Weighted clusters for the transverse-field Ising antiferromagnet on the diamond-decorated face-centred cubic lattice, J = (1, 0.3), h = 1.5

Spins 1/2 with Pauli matrices X, Y, Z sit on the infinite face-centred cubic lattice with every bond replaced by a bonded pair of sites, each joined to both its ends. Its 3D cell has 13 sites (A, B1 to B12), and B1(0,−1,0) is B1 shifted by (0,−1,0) cells. Each cell's 30 bonds form two symmetry classes:
class 1, J₁ = 1: A–B1, A–B1(0,−1,0), A–B2, A–B2(0,1,1), A–B3, A–B3(1,0,1), A–B4, A–B4(1,−1,0), A–B5, A–B5(0,0,−1), A–B6, A–B6(1,−1,0), A–B7, A–B7(−1,0,0), A–B8, A–B8(0,1,1), A–B9, A–B9(−1,0,0), A–B10, A–B10(0,0,−1), A–B11, A–B11(1,0,1), A–B12, A–B12(0,−1,0) (making a connected net)
class 2, J₂ = 0.3: B1–B12, B2–B8, B3–B11, B4–B6, B5–B10, B7–B9 (making dimers)
H = Σ J ZᵢZⱼ − h Σ Xᵢ counts each bond once, with h = 1.5. Bound the ground-state energy per site, e.

Bounds are rounded outwards (lower ones down, upper ones up). Gaps and percentages come from the printed numbers.

Let z₁, z₂ be the means of ⟨ZZ⟩ over each class and x(A), x(B) those of ⟨X⟩ over each letter's sites. Then e = (24/13)z₁ + (9/65)z₂ − (3/26)x(A) − (18/13)x(B). A site's X term anticommutes with its half of its bonds, of norm 12 at an A site and 1.15 at a B site. Their squares add, so e ≥ −(1/13)√(1.5² + 12²) − (12/13)√(1.5² + 1.15²) ≥ −2.6750.

Any state bounds e from above. These repeat a unit along the given cell vectors, perhaps with commuting or disjoint gates on top, so that interval arithmetic can evaluate them on the infinite lattice.
optimized unit | repeated by | e ≤
13 unentangled spins | (1,0,0) (0,1,0) (0,0,1) | −2.2277
13 spins with 30 commuting gates exp(−iθSᶻSᶻ), one a bond, in local axes | (1,0,0) (0,1,0) (0,0,1) | −2.2285
one 13-site cluster | (1,0,0) (0,1,0) (0,0,1) | −2.2285
one 13-site cluster joined by one 4-site gate | (1,0,0) (0,1,0) (0,0,1) | −2.2285

For Anderson's cluster bound, spread one cell's total couplings, 24 for z₁, 1.8 for z₂, −1.5 for x(A) and −18 for x(B), over the matching terms in a cluster, to make an operator W. Averaged over its symmetry copies, ⟨W⟩ = 13e in the ground state, so e ≥ λ/13 for its lowest eigenvalue λ. The weights can be tuned, and other terms added with weights that cancel over equivalent places, since neither changes that average. These are six of 45 clusters tried with tuned weights, each the best trade-off of bound and simplicity in its size range, except II, picked as a weaker contrast:
I, a class-2 bond with its two neighbours: B1, B12, A, A(0,1,0)
II, a triangle with two of its 23 neighbours: A, B1, B12, B1(0,−1,0), B12(0,−1,0)
III, a triangle with three of its 23 neighbours and one further site: A, B1, B12, A(0,1,0), B1(0,−1,0), B12(0,−1,0), A(0,−1,0)
IV, a class-1 hexagon with three of its 63 neighbours: A, B1, A(0,1,0), B4(1,0,0), A(1,0,0), B7, B9, B12, B6(1,0,0)
V, a class-2 bond with its two neighbours and six further sites: B1, B12, A, A(0,1,0), B1(0,1,0), B1(0,−1,0), B12(0,1,0), B12(0,−1,0), A(0,−1,0), A(0,2,0)
VI, a triangle with seven of its 23 neighbours and three further sites: A, B1, B12, A(0,1,0), B1(0,−1,0), B12(0,−1,0), A(0,−1,0), B3, B11, B3(1,0,1), B11(1,0,1), A(1,0,1), A(−1,0,−1)

The table has certified lower bounds on e, with the number of free weights in brackets. The gap is from a row's best bound to the best trial state's energy, relative to that energy's magnitude, 2.2285.
cluster | sites | bonds by class | equal weights | tuned weights | added pair terms | added three-site terms | gap | seconds
I | 4 | 4+1 | −2.2344 | none free | none free | none free | 0.26% | <0.1
II | 5 | 4+2 | −2.2481 | none free | none free | none free | 0.88% | <0.1
III | 7 | 8+2 | −2.2309 | −2.2299 (2) | −2.2299 (4) | −2.2298 (11) | 0.058% | 0.4
IV | 9 | 12+3 | −2.2296 | none free | none free | none free | 0.049% | <0.1
V | 10 | 12+3 | −2.2306 | −2.2295 (5) | −2.2295 (17) | −2.2294 (80) | 0.040% | 1
VI | 13 | 16+4 | −2.2321 | −2.2291 (2) | −2.2291 (4) | not run | 0.027% | 4
On VI, tuned weights close 83% of the gap from −2.2321 and added pair terms none. The 4 sites of I beat the 5 of II by 0.0137.

Number the sites of I from 1 to 4. Equal weights put 6 for z₁ on 1–3, 1–4, 2–3, 2–4; 1.8 for z₂ on 1–2; −0.75 for x(A) on 3, 4; −9 for x(B) on 1, 2. Interval Cholesky factorization proves W ≥ −29.0466, so e ≥ −2.2344.

The best lower bound is the table's entry for VI with tuned weights, whose certificate isn't printed. So −2.2291 ≤ e ≤ −2.2285.

Retuning cluster V, without added terms, at other values of h gives these bounds, beside its uncertified means:
h | e ≥ | z₁ | z₂ | x(A) | x(B)
0 | −1.7077 | −1.00 | 1.00 | 0.00 | 0.00
0.5 | −1.7744 | −0.96 | 0.92 | 0.02 | 0.28
1 | −1.9589 | −0.86 | 0.75 | 0.05 | 0.50
2 | −2.5594 | −0.65 | 0.42 | 0.17 | 0.75
2.5 | −2.9315 | −0.55 | 0.30 | 0.28 | 0.82
3.5 | −3.7703 | −0.37 | 0.14 | 0.62 | 0.91
Used as a trial state at another h, the original ground state has energy e + (−(1/13)x(A) − (12/13)x(B))(h − 1.5), which can't be below that row's bound. Since e ≤ −2.2285, h = 2 gives (1/13)x(A) + (12/13)x(B) ≤ (−2.5594 + 2.2285)/(−0.5) ≤ 0.662 and h = 1 gives (1/13)x(A) + (12/13)x(B) ≥ (−1.9589 + 2.2285)/0.5 ≥ 0.539.